38 particles with the inverse-cube repulsion 1/r³ in a periodic 2D cell

38 identical classical particles lie in a periodic cell of area 38, which is a √3 : 2 rectangle. They and their images interact by v(r) = 1/r³. Enclose e₀, the least value of the energy per particle e.

Bounds, including those on the frustration, are rounded outwards (lower ones down, upper ones up). Gaps come from the printed bounds.

The edges are 5.737, 6.624, and the wave exp(2πik·x) with indices (n₁ n₂) has k² = q/131.636, where q = 4n₁² + 3n₂². Take Ewald's split v = s + w with s = ∫ exp(−τr²) τ^(1/2) dτ/Γ(3/2) over τ > π, and let a hat denote the Fourier transform. Then e = b + ½ Σ s(r) + ½ Σ m ŵ(k). The first sum is over a particle's partners and images, averaged over particles, and the second over k ≠ 0, with m = |Σ exp(2πik·x)|²/1444. The constant is b = [ŵ(0) − w(0)]/2 = 4.18879. Both sums are nonnegative, so e₀ ≥ 4.188.

A Bravais lattice fits if its reciprocal basis has integer indices with determinant ±38. The best found are:
basis | q | first three r (partners) | ½ Σ s | ½ Σ m ŵ | e, at most
(4 −5) (6 2) | 139, 156 | 1.028 (2), 1.089 (2), 1.113 (2) | 0.1605 | 0.1051 | 4.4544
(5 −3) (1 7) | 127, 151 | 0.982 (2), 1.071 (2), 1.208 (2) | 0.1836 | 0.1171 | 4.4895
(2 −6) (5 4) | 124, 148 | 0.971 (2), 1.06 (2), 1.257 (2) | 0.19503 | 0.12310 | 4.5070
(2 6) (6 −1) | 124, 147 | 0.971 (2), 1.057 (2), 1.266 (2) | 0.19613 | 0.12370 | 4.5087
None of 304 numerical descents beats the first.

Following Delsarte and Yudin, move a function g(x) = Σ g_k cos(2πk·x)/38 from the first sum to the second. Both stay nonnegative if g lies below s summed over images and g_k ≥ −ŵ(k), and the bound rises by [g₀ − g(0)]/2. Linear programs find g, and Taylor bounds on boxes prove the inequality. Gaps are relative to the 0.266 between b and the upper bound. Unused waves have g_k = 0, so their ½ Σ m ŵ is dropped, which is listed for the best trial on the same scale. The relaxed (dual) optimum can give an unused wave an impossible m ≤ −0.002, and the first with k² < 5.5 is named.
q up to | waves | lower bound | gap | dropped | violated | seconds
43 | 40 | 4.216 | 90% | 40% | m(3 2) = −0.54 | 0.2
84 | 78 | 4.306 | 56% | 40% | m(2 5) = −0.39 | 0.3
147 | 134 | 4.341 | 43% | 21% | m(5 5) = −0.0028 | 0.5
292 | 266 | 4.4458 | 3.2% | under 0.1% | m(0 10) = −0.058 | 0.6
439 | 400 | 4.4486 | 2.2% | under 0.1% | m(6 10) = −0.19 | 1.3
652 | 596 | 4.4488 | 2.1% | under 0.1% | m(11 8) = −0.11 | 2.2
So 4.4488 ≤ e₀ ≤ 4.4544.

Some waves of the best certificate, with m averaged over those related by symmetry (uncertified; 0 means zero within the solvers' tolerance):
indices | number | q | k | ŵ | ŵ + g_k | m, relaxed | m, trial
(0 1) | 2 | 3 | 0.151 | 7.50 | 8.26 | 0 | 0
(1 0) | 2 | 4 | 0.174 | 6.87 | 7.60 | 0 | 0
(1 1) | 4 | 7 | 0.231 | 5.51 | 6.17 | 0 | 0
(1 6) | 4 | 112 | 0.922 | 0.111 | 0.0397 | 0 | 0
(4 4) | 4 | 112 | 0.922 | 0.111 | 0.0398 | 0 | 0
(5 2) | 4 | 112 | 0.922 | 0.111 | 0.0392 | 0 | 0
(2 6) | 4 | 124 | 0.971 | 0.0776 | 0.015 | 0 | 0
(5 3) | 4 | 127 | 0.982 | 0.0710 | 0.010 | 0 | 0
(4 5) | 4 | 139 | 1.028 | 0.0498 | 0 | 0.074 | 0.50
(3 6) | 4 | 144 | 1.046 | 0.0430 | 0 | 0.14 | 0
(6 0) | 2 | 144 | 1.046 | 0.0430 | 0 | 0.026 | 0
(0 7) | 2 | 147 | 1.057 | 0.0394 | 0 | 0.083 | 0
(6 1) | 4 | 147 | 1.057 | 0.0394 | 0 | 0.12 | 0
(5 4) | 4 | 148 | 1.060 | 0.0383 | 0 | 0.33 | 0
(1 7) | 4 | 151 | 1.071 | 0.0351 | 0 | 0.27 | 0
(6 2) | 4 | 156 | 1.089 | 0.0304 | 0 | 0.21 | 0.50
(2 7) | 4 | 163 | 1.113 | 0.0248 | 0 | 0.12 | 0.50
(6 3) | 4 | 171 | 1.140 | 0.0198 | 0 | 0.097 | 0
(4 6) | 4 | 172 | 1.143 | 0.0192 | 0 | 0.084 | 0
(5 5) | 4 | 175 | 1.153 | 0.0176 | 0 | 0.021 | 0
(2 12) | 4 | 448 | 1.845 | 1.18×10⁻⁵ | 0.00016 | 0 | 0.50
Over all waves, and from unrounded values, the trial's ½ Σ (ŵ + g_k) m is 3% of the gap, with 3% from (2 12), and its pairs' s − g is the rest.

The infinite triangular crystal has e = 4.44637. This cell provably frustrates it, by between 0.0024 and 0.0081 per particle.